A strict-correlation bound on the ground state of four electrons hopping on 9 sites of a kagome lattice

A finite lattice model has four spin-polarized electrons, at most one per site. Along two unit vectors at 60°, the sites are A (3,0), B (2,1), C (0,2), D (1,2), E (2,2), F (3,2), G (4,2), H (2,3), J (1,4):

      A
     B
  C D E F G
       H
      J

The Coulomb pair energy 60/r is rounded to w = 60, 35, 30, 23, 20, 17, 15 at squared distances r² = 1, 3, 4, 7, 9, 12, 16. A trap 18r² around E gives the rounded site energies v = A 54, B 18, C 72, D 18, E 0, F 18, G 72, H 18, J 54. With n_i counting the particles on site i, the Hamiltonian is Ĥ = T + Σ v_i n_i + W, where W is the total repulsion and T hops with amplitude −t = −15 along the bonds AB, BD, BE, CD, DE, EF, EH, FG, FH, HJ. E₀ is its lowest eigenvalue.

Bounds are rounded outwards (lower ones down, upper ones up). Gaps come from the printed numbers.

The pair energies are
   B  C  D  E  F  G  H  J
A 60 23 30 35 30 23 23 17
B    35 60 60 35 23 30 23
C       60 30 20 15 23 23
D          60 30 20 35 30
E             60 30 60 35
F                60 60 30
G                   35 23
H                      60

Upper bounds. Without hopping, the best configuration (list of occupied sites) is ADFJ, with repulsion 30 + 30 + 17 + 30 + 30 + 30 = 167 and site energy 144, so E₀ ≤ 311. A trial vector from diagonalizing 126 states gives E₀ ≤ 251.06, with ⟨n⟩ = A 0.58, B 0.44, C 0.20, D 0.67, E 0.21, F 0.67, G 0.20, H 0.44, J 0.58 (rounding makes them total 3.99). Gaps are relative to the 59.94 that hopping gains.

Lower bounds. For any potential u, Ĥ = (T + Σ (v_i + u_i) n_i) + (W − Σ u_i n_i). The first part describes free fermions, and is at least the sum of its lowest filled levels, which are rounded down here. The second is classical, and is at least its minimum over the 126 configurations.
1. Take u = 0. The filled levels sum to −29.73 − 0.62 + 26.03 + 26.51 = 22.19. The classical minimum is 124, at ACGJ. So E₀ ≥ 146.19 (gap 175%).
2. Take u = −v, which leaves bare hopping. The filled levels sum to −41.87 − 24.28 − 9.28 − 9.28 = −84.71. The classical minimum is 167 + 144 = 311, at ADFJ. So E₀ ≥ 226.29 (gap 41%).
3. Take the mean field of the trial occupations, Σ_{j≠i} w_ij ⟨n_j⟩, rounded and shifted: u = (0, 46, 12, 22, 83, 22, 12, 46, 0). The filled levels sum to 16.36 + 27.83 + 47.27 + 47.28 = 138.74. The classical minimum is 193 − 153 = 40, at BCEG (tied with CEGH). So E₀ ≥ 178.74 (gap 121%).
4. Maximize over u, which is Kohn–Sham theory with the strictly correlated functional, and round: u = (12.7, 52.4, 0, 43.3, 74, 43.3, 0, 52.4, 12.7). The filled levels sum to 26.34 + 42.06 + 58.59 + 58.59 = 185.58. The classical minimum is 194 − 139.1 = 54.9, at ACEH (tied with BCFH, BDGH and BEGJ). So E₀ ≥ 240.48 (gap 18%).

Before u is rounded, mixtures of the free ground states and of the classical minima share one density, A 0.57, B 0.43, C 0.28, D 0.59, E 0.26, F 0.59, G 0.28, H 0.43, J 0.57 (uncertified). The determinant of the filled levels is itself a trial state, with energy at most 254.0. The gap of 10.58 has two sources: the trial vector lies 2.11 above step 4's sum of levels and 8.47 above its classical minimum. Eight of the vector's likeliest configurations are
configuration | repulsion W | Σu | W − Σu above its minimum | probability
ADFJ | 30 + 30 + 17 + 30 + 30 + 30 = 167 | 112 | 0.1 | 0.156
ADFH | 30 + 30 + 23 + 30 + 35 + 60 = 208 | 151.7 | 1.4 | 0.102
BDFJ | 60 + 35 + 23 + 30 + 30 + 30 = 208 | 151.7 | 1.4 | 0.102
BDFH | 60 + 35 + 30 + 30 + 35 + 60 = 250 | 191.4 | 3.7 | 0.067
ADGH | 30 + 23 + 23 + 20 + 35 + 35 = 166 | 108.4 | 2.7 | 0.039
BCFJ | 35 + 35 + 23 + 20 + 23 + 30 = 166 | 108.4 | 2.7 | 0.039
BCFH | 35 + 35 + 30 + 20 + 23 + 60 = 203 | 148.1 | 0 | 0.030
BDGH | 60 + 23 + 30 + 20 + 35 + 35 = 203 | 148.1 | 0 | 0.030

Changing the hopping, with u optimized anew and each gap relative to that hopping's gain:
t | E₀ ≥, with u = 0 | E₀ ≥, best u | E₀ ≤ | gap
1 | 176.9 | 310.054 | 310.380 | 53%
3 | 174.3 | 303.61 | 306.05 | 49%
10 | 161.2 | 267.97 | 276.61 | 25%
15 | 146.1 | 240.48 | 251.06 | 18%
30 | 78.9 | 157.01 | 169.63 | 8.9%
100 | −300.5 | −236.45 | −222.78 | 2.6%